Freezing one spin at a time: a lower bound for a C₁₂H₁₂ dianion with one hexagon in the Hubbard model

The neutral parent is C₁₂H₁₂, with the SMILES [CH2]C(=C)C([CH2])=Cc1ccccc1. Its 12 carbons, numbered in that order, have one π orbital each, and the 12 bonds are 1–2–3, 4–5, 6–7–…–12, 2–4, 4–6 and 7–12. The Hamiltonian is H = −t Σ hᵢⱼ + U Σ nᵢ↑nᵢ↓, where hᵢⱼ = Σσ (c†ᵢσ cⱼσ + h.c.) hops along a bond. Here t = 1 and U = 2, so energies are in units of t.

We bound E₀, the lowest energy of this finite lattice model with 14 π electrons, from below using only 12×12 matrices.

Bounds are rounded outwards (lower ones down, upper ones up), unless marked “about”. Gaps and percentages come from the printed numbers.

The Hückel levels are ±2.212, ±1.925, ±1.297, ±1, ±0.849 and 0 (twice), so 14 free electrons close a shell below a gap of 0.849. Minimizing the one-body part and the interaction separately gives about −10.57. From above, the best determinant found, which breaks spin symmetry with |n↑ − n↓| up to 0.30, gives −6.231 and a Lanczos vector of spin 0 over 627,264 determinants gives E₀ ≤ −6.973, a correlation energy of 0.742.

Every multiplet has a state with seven electrons of each spin. Write H = H↑ + H↓, where H↑ has the up spins' one-body terms and half of the interaction. The down electrons don't move in H↑ (a Falicov–Kimball model), so its minimum is found by freezing them on seven atoms, raising those by 1, and filling the lowest seven levels. H↓ has the same minimum. There are 792 patterns, in 356 symmetry classes, and all were bounded in interval arithmetic in 0.03 s. These are the lowest eight and the highest two. A bond is cut if just one of its ends holds a frozen electron.

frozen on | equivalent patterns | bonds cut | moving electrons there | energy ≥
{2, 4, 7, 8, 9, 10, 11} | 2 | 7 | 3.06 | −3.9700
{2, 4, 7, 8, 9, 11, 12} | 1 | 7 | 3.07 | −3.9624
{2, 4, 7, 8, 9, 10, 12} | 2 | 7 | 3.08 | −3.9428
{2, 4, 5, 7, 9, 10, 11} | 1 | 8 | 3.05 | −3.9139
{2, 4, 8, 9, 10, 11, 12} | 1 | 6 | 3.12 | −3.9115
{2, 4, 6, 7, 8, 9, 11} | 2 | 7 | 3.06 | −3.9098
{2, 4, 6, 7, 9, 10, 11} | 1 | 7 | 3.06 | −3.9096
{2, 4, 5, 7, 8, 9, 11} | 2 | 8 | 3.07 | −3.9075
{1, 2, 3, 4, 5, 6, 10} | 1 | 3 | not unique | −3.0478
{1, 2, 3, 4, 5, 6, 7} | 1 | 2 | not unique | −3.0451

With {2, 4, 7, 8, 9, 10, 11} frozen, the filled levels are −1.614, −1.270, −0.776, −0.341, −0.283, 0 and 0.314, and the next is 1.347. Before rounding, the filled levels add up to the table's first energy, so E₀ ≥ 2×(−3.9700) = −7.9400. That closes 73% of the distance from −10.57 to the upper bound and leaves 130% of the correlation energy.

Nothing yet makes the frozen and the moving electrons share one density, as the two spins do at Sᶻ = 0 in any multiplet. Adding Σ wᵢ(nᵢ↑ − nᵢ↓) to H↑ and subtracting it from H↓ leaves H unchanged, and keeps the halves mirror images. A moving electron now pays wᵢ and a frozen one −wᵢ. The table gives mean densities per spin and atom for the pattern above, each rounded on its own, and tuned values of w, with w₁ = 0.

equivalent atoms | frozen | moving | trial state | w
1, 3 | 0 | 0.82 | 0.70 | 0
2 | 1 | 0.36 | 0.58 | −0.23
4 | 1 | 0.36 | 0.54 | −0.23
5 | 0 | 0.81 | 0.62 | −0.08
6 | 0 | 0.77 | 0.64 | −0.12
7 | 1 | 0.42 | 0.53 | −0.24
8, 12 | 1/2 | 0.62 | 0.55 | −0.19
9, 11 | 1 | 0.44 | 0.52 | −0.22
10 | 1 | 0.52 | 0.55 | −0.19

lowest patterns now | bonds cut | filled levels' sum ≥ | Σw over the pattern | energy ≥
{1, 3, 4, 5, 8, 10, 12} | 10 | −4.4584 | −0.88 | −3.5784
{1, 4, 5, 7, 8, 10, 12} | 8 | −4.6977 | −1.12 | −3.5777
{1, 3, 4, 5, 7, 9, 11} | 11 | −4.5669 | −0.99 | −3.5769
{1, 4, 5, 7, 9, 10, 11} | 8 | −4.7563 | −1.18 | −3.5763
{1, 2, 5, 7, 9, 10, 11} | 8 | −4.7552 | −1.18 | −3.5752
{1, 3, 4, 6, 8, 10, 12} | 11 | −4.4950 | −0.92 | −3.5750

So E₀ ≥ 2×(−3.5784) = −7.1568, and the gap shrinks by 81%, to 25% of the correlation energy. For other U and electron numbers N the same steps give:

U | N | a lowest pattern at w = 0 | bonds cut | E₀ ≥ | with tuned w | E₀ ≤ (determinant)
−4 | 14 | {1, 3, 5, 6, 8, 10, 12} | 11 | −35.733 | −35.416 | −33.284
0.5 | 14 | {2, 4, 7, 8, 9, 10, 11} | 7 | −12.809 | −12.539 | −12.471
4 | 14 | {2, 4, 7, 8, 9, 10, 11} | 7 | −2.212 | −1.414 | 0.882
8 | 14 | {2, 6, 7, 8, 9, 10, 12} | 6 | 7.418 | 8.109 | 10.998
16 | 14 | {2, 4, 5, 6, 7, 8, 12} | 4 | 24.390 | 24.903 | 27.741
2 | 12 | {1, 3, 4, 7, 9, 11} | 12 | −10.500 | −10.500 | −9.188
2 | 16 | {2, 4, 7, 8, 9, 10, 11, 12} | 5 | −3.940 | −3.050 | −2.173